Choosing moments to bound the energy of tropolone in the Pariser–Parr–Pople model

The molecule is C₇H₆O₂, with the SMILES O=C1C=CC=CC=C1O. Its nine heavy atoms, numbered in that order, have one π orbital each, and the nine bonds are 1–2–…–9 and 2–8. The Hamiltonian is H = −t Σ hᵢⱼ + Σ εᵢnᵢ + U Σ nᵢ↑nᵢ↓ + Σ Vᵢⱼ(nᵢ − zᵢ)(nⱼ − zⱼ), where hᵢⱼ = Σσ (c†ᵢσ cⱼσ + h.c.) hops along a bond. Here t = 2.4 eV and U = 8 eV. The site energy εᵢ is −4 eV on oxygen 1, −10 eV on oxygen 9, and 0 elsewhere. The core charge zᵢ is 2 on atom 9, and 1 elsewhere. The geometry is idealized as flat, with bonds of 1.4 Å, regular rings and radial bonds from the rings. The last sum has each pair of atoms once. At r Å apart, Vᵢⱼ is the screened form U/(2√(1 + 0.6117r²)) rounded to 0.01 eV, which at the shortest distances gives 2.70 eV at 1.40 Å, 1.90 eV at 2.37 Å and 1.81 eV at 2.52 Å.

E₀ is the lowest energy of this finite lattice model with 10 π electrons. Which of 11 families of constraints raise a lower bound on it most cheaply?

Bounds are rounded outwards (lower ones down, upper ones up), and in the table of candidates, shares between 1.5% and 2% are rounded down. Unless stated otherwise, gaps and percentages come from the printed numbers.

The Hückel levels are −10.612, −5.720, −4.237, −2.880, −2.107, 1.209, 1.373, 4.340 and 4.634 eV, so 10 free electrons close a shell below a gap of 3.316 eV, at a total of −51.11 eV. With the interaction, the best determinant found, which breaks spin symmetry with |n↑ − n↓| up to 0.20, gives E₀ ≤ −31.337 eV, and a Lanczos vector of spin 0 over 15,876 determinants gives E₀ ≤ −32.813 eV. Their difference, 1.476 eV, serves as the correlation energy.

A ground state makes the matrix ⟨A†B⟩ positive semidefinite for A, B in any list of operators, and has ⟨A†(Σnᵢ − 10)⟩ = 0, so the least ⟨H⟩ under these conditions is a lower bound. The first list has 1, cᵢσ, nᵢ, nᵢ↑nᵢ↓, cᵢ↑cᵢ↓, the spins Sᵢ and their adjoints. Averaging over spin rotations leaves 270 unknown moments, and the bound is −40.862 eV. No state has the optimal moments found. They make atom 4 empty, single and double with probabilities p₀ = 0.000, p₁ = 1.000 and p₂ = 0.000, for which Cauchy–Schwarz limits √(⟨h₃₄⟩² + ⟨h₄₅⟩²) to √(8p₁)(√p₀ + √p₂) = 0.00, yet they have √(1.539² + 1.061²) = 1.87.

At atom 2 the equations of motion are
  [c₂↑, H] = −2.4c₁↑ − 2.4c₃↑ − 2.4c₈↑ + 8n₂↓c₂↑ + φc₂↑,
  [n₂↓c₂↑, H] = 8n₂↓c₂↑ + φn₂↓c₂↑ − 2.4(n₂↓c₁↑ − S⁻₂c₁↓ + c†₁↓c₂↑c₂↓) − 2.4(n₂↓c₃↑ − S⁻₂c₃↓ + c†₃↓c₂↑c₂↓) − 2.4(n₂↓c₈↑ − S⁻₂c₈↓ + c†₈↓c₂↑c₂↓),
where φ = 2.7(n₁ − 1) + 2.7(n₃ − 1) + 2.7(n₈ − 1) + 1.9(n₉ − 2) + … is the potential of the other atoms.
They suggest some of these 11 candidates, each taken together with adjoints, spin-rotated images and i ↔ j:
- Hubbard operators: nᵢ↓cᵢ↑ on the 9 atoms
- bond hops: c†ᵢσ cⱼσ′ on the 9 bonds
- bond pairs: cᵢσ cⱼσ′ on the 9 bonds
- spin-dressed electrons: Sᶻᵢcⱼ↑ + S⁻ᵢcⱼ↓ on the 9 bonds
- charge-dressed electrons: nᵢcⱼ↑ on the 9 bonds
- pair-dressed holes: c†ⱼ↓cᵢ↑cᵢ↓ on the 9 bonds
- exchange operators: Sᵢ·Sⱼ on the 9 bonds
- spin-dressed Hubbard operators: Sᶻᵢ(nⱼ↓ − ½)cⱼ↑ + S⁻ᵢ(nⱼ↑ − ½)cⱼ↓ on the 9 bonds
- distant spin dressings: Sᶻᵢcₖ↑ + S⁻ᵢcₖ↓ on the 11 pairs i, k two bonds apart
- distant charge dressings: nᵢcₖ↑ on the 11 pairs i, k two bonds apart
- two-site density matrices: ρ ⪰ 0 on the 9 bonds

Each round tries every candidate left. The table gives the share of the remaining gap that it closes, and in brackets the moments that it adds. Of those that close at least 2% and a third of the round's largest share, the best per added moment is kept. A row ends when its family is kept. We stop after six rounds. Figures for sets whose bounds aren't printed use unrounded values.

candidate | round 1 | round 2 | round 3 | round 4 | round 5 | round 6
Hubbard operators | 77% (108) | 69% (81)
bond hops | 79% (340) | 70% (322) | 38% (322)
bond pairs | 43% (153) | 21% (135) | 0.1% (135) | 5% (113) | 6% (113) | 1% (113)
spin-dressed electrons | 0% (286) | 35% (259) | 32% (385) | 42% (352)
charge-dressed electrons | 46% (286) | 27% (259) | 41% (385) | 25% (352) | 25% (563)
pair-dressed holes | 42% (266) | 20% (248) | 4% (374) | 17% (352) | 14% (563) | 19% (785)
exchange operators | 0% (162) | 0% (162) | 0% (162) | 1.5% (234) | 1% (212) | 0.4% (190)
spin-dressed Hubbard operators | 0% (330) | 11% (303) | 20% (385) | 14% (385) | 14% (541) | 14% (763)
distant spin dressings | 0% (390) | 8% (390) | 13% (499) | 26% (453) | 21% (737) | 26% (969)
distant charge dressings | 2% (386) | 5% (386) | 19% (495) | 9% (449) | 13% (771) | 28% (915)
two-site density matrices | 31% (27)

round | added | moments | largest block | seconds for the kept set | E₀ ≥ | gap/correlation energy
1 | two-site density matrices | 297 | 18 | 0.08 | −38.382 | 377%
2 | Hubbard operators | 378 | 18 | 0.09 | −34.547 | 117%
3 | bond hops | 700 | 36 | 0.2 | −33.892 | 73%
4 | spin-dressed electrons | 1052 | 36 | 0.5 | −33.441 | 43%
5 | charge-dressed electrons | 1615 | 54 | 1.5 | −33.284 | 32%
6 | distant charge dressings | 2530 | 76 | 4.5 | −33.151 | 23%

The spin-dressed electrons work together with the two-site density matrices: they raise the bound by under 0.001 eV in round 1, but by 1.943 eV in round 2. Once the Hubbard operators are in, the gain from bond hops falls from 3.901 eV to 0.655 eV. Leaving one family out of the final set multiplies its gap by 1.01 (two-site density matrices), 2.6 (Hubbard operators), 1.04 (bond hops), 1.79 (spin-dressed electrons), 1.61 (charge-dressed electrons) and 1.39 (distant charge dressings).

Here are some uncertified moments of the optima found, beside the trial state's. Some spin correlations are left out.

moment | round 1 | round 2 | round 6 | trial state
⟨n₁⟩ | 1.371 | 1.441 | 1.511 | 1.533
⟨n₂⟩ | 0.859 | 0.869 | 0.855 | 0.837
⟨n₃⟩ | 0.989 | 0.974 | 0.957 | 0.953
⟨n₄⟩ | 1.002 | 0.971 | 0.953 | 0.949
⟨n₅⟩ | 0.994 | 0.981 | 0.976 | 0.977
⟨n₆⟩ | 0.995 | 0.972 | 0.959 | 0.958
⟨n₇⟩ | 0.989 | 0.994 | 0.989 | 0.993
⟨n₁↑n₁↓⟩ | 0.384 | 0.457 | 0.529 | 0.552
⟨n₂↑n₂↓⟩ | 0.041 | 0.142 | 0.133 | 0.129
⟨n₃↑n₃↓⟩ | 0.057 | 0.120 | 0.133 | 0.145
⟨n₄↑n₄↓⟩ | 0.063 | 0.142 | 0.138 | 0.147
⟨n₅↑n₅↓⟩ | 0.057 | 0.140 | 0.145 | 0.157
⟨n₆↑n₆↓⟩ | 0.057 | 0.136 | 0.139 | 0.150
⟨n₇↑n₇↓⟩ | 0.058 | 0.154 | 0.156 | 0.168
⟨h₁₂⟩ | 1.310 | 1.327 | 1.298 | 1.323
⟨h₂₃⟩ | 1.094 | 0.960 | 0.935 | 0.906
⟨h₂₈⟩ | 0.973 | 0.873 | 0.878 | 0.853
⟨h₃₄⟩ | 1.302 | 1.314 | 1.325 | 1.387
⟨h₄₅⟩ | 1.270 | 1.136 | 1.089 | 1.046
⟨h₅₆⟩ | 1.273 | 1.258 | 1.272 | 1.333
⟨h₆₇⟩ | 1.250 | 1.161 | 1.112 | 1.072
⟨S₁·S₂⟩ | – | – | −0.217 | −0.227
⟨S₂·S₃⟩ | – | – | −0.136 | −0.113
⟨S₂·S₈⟩ | – | – | −0.109 | −0.091
⟨S₃·S₄⟩ | – | – | −0.311 | −0.317
⟨S₄·S₅⟩ | – | – | −0.220 | −0.179
⟨S₅·S₆⟩ | – | – | −0.292 | −0.297

With the multipliers checked in interval arithmetic, the families kept give −33.151 ≤ E₀ ≤ −32.813 eV.